Slowest relaxation of a stirred mixture of 3 species

N particles react by
A + B ⇌ A + C, k = 2 forward, 1 back
A + B ⇌ 2B, k = 2 forward, 2 back
A + C ⇌ 2C, k = 2 forward, 1 back
B + C ⇌ 2C, k = 2 forward, 1 back
at rates k·nn′/N, or k·n(n − 1)/N for like reactants. Bound the master equation's least nonzero decay rate Δ, over all compositions, as N → ∞.

All bounds are rounded outwards (lower ones down, upper ones up). The percentage width comes from the printed bounds.

Write dp/dt = −Hp/N. Detailed balance holds at A:B:C = 1:1:2, so H is similar to a sum of positive terms hᵢⱼ, one for each pair of particles. Two particles: H = [[4,−1,−4,0,0], [−2,3,0,0,−2], [−2,0,4,0,0], [0,0,0,2,−2], [0,−2,0,−2,4]] on AB,AC,BB,BC,CC; and H = 0 on any other pair. So a pair term has norm at most 7.237.

Upper bounds. The fractions obey a′ = −2ab − 2ac + 2b² + c², b′ = ac − 2b² − 2bc + c², c′ = 2ab + ac + 2bc − 2c². Near an equilibrium, linear observables are eigenfunctions up to an error of order 1/√N, so each nonzero eigenvalue x of the linearized dynamics is at least Δ. Among the species present, its matrix is minus the Jacobian. For absent species it is instead minus the rate matrix of one such particle in that background, which counts as lost when a reaction leaves two of them. For example, by composition A:B:C,
1:0:0 has [[0,0,0], [0,4,−1], [0,−2,3]], x(x − 2)(x − 5) = 0, so Δ ≤ 2.
1:1:2 has [[6,−2,−2], [−2,8,−3], [−4,−6,5]]/4, x(x − 2)(4x − 11) = 0, so Δ ≤ 2.

Lower bounds. H² sums products of pair terms that coincide (≥ 0), share one particle (T) or are disjoint (R ≥ 0). If T + tR ≥ κH for n particles and some fixed t, averaging over the n-subsets of N particles gives T + tR(n − 3)/(N − 3) ≥ κH(N − 2)/(n − 2). For large N the left side is at most H², so Δ ≥ κ/(n − 2). For n = 3, κ is the least generalized eigenvalue away from the zero mode. On the class of connected states on which H acts:
AAB,AAC,ABB,ABC,ACC,BBB,BBC,BCC,CCC: H = [[8,−2,−4,0,0,0,0,0,0], [−4,6,0,0,−2,0,0,0,0], [−4,0,12,−1,0,−12,0,0,0], [0,0,−4,9,−4,0,−4,−2,0], [0,−4,0,−4,10,0,0,0,−6], [0,0,−4,0,0,12,0,0,0], [0,0,0,−2,0,0,8,−2,0], [0,0,0,−2,0,0,−4,8,−6], [0,0,0,0,−4,0,0,−4,12]], T = [[36,−14,−48,4,2,48,0,0,0], [−28,22,8,4,−18,0,0,0,12], [−48,4,136,−14,4,−192,4,0,0], [16,8,−56,64,−50,24,−36,−12,30], [8,−36,16,−50,94,0,8,24,−90], [16,0,−64,2,0,120,0,0,0], [0,0,8,−18,4,0,40,−16,12], [0,0,0,−12,24,0,−32,60,−84], [0,16,0,20,−60,0,16,−56,120]], κ = −0.3818
That proves nothing.

Lower bounds on Δ as n grows. Knabe's version uses only the n-particle gap ε and the pair term's norm, and the other columns are κ/(n − 2):
n | largest matrix | gap ε of H ≥ | Knabe (ε − 7.237)/(n − 2) | t = 0 | t = 1 | t = 100 | seconds
3 | 9 | 2.57 | none | fails (≈ −0.38) | fails (≈ −0.38) | fails (≈ −0.38) | 0.01
4 | 14 | 4 | none | fails (≈ −0.12) | 0.115 | 1.15 | 0.02
5 | 20 | 5.387 | none | 0.0396 | 0.419 | 1.52 | 0.02
7 | 35 | 8.56 | 0.2646 | 0.226 | 0.831 | 1.86 | 0.02
10 | 65 | 14.5 | 0.907 | 0.366 | 1.24 | 1.975 | 0.04
15 | 135 | 25.4 | 1.39 | 0.472 | 1.60 | 1.9949 | 0.08
25 | 350 | 45.7 | 1.67 | 0.553 | 1.78 | 1.9975 | 0.7

So 1.9975 ≤ Δ ≤ 2, a width of 0.13% of the upper bound. A worst state (uncertified) at n = 25, t = 100 has mean composition 27:24:49%, against 25:25:50% for the nearest tied best equilibrium above.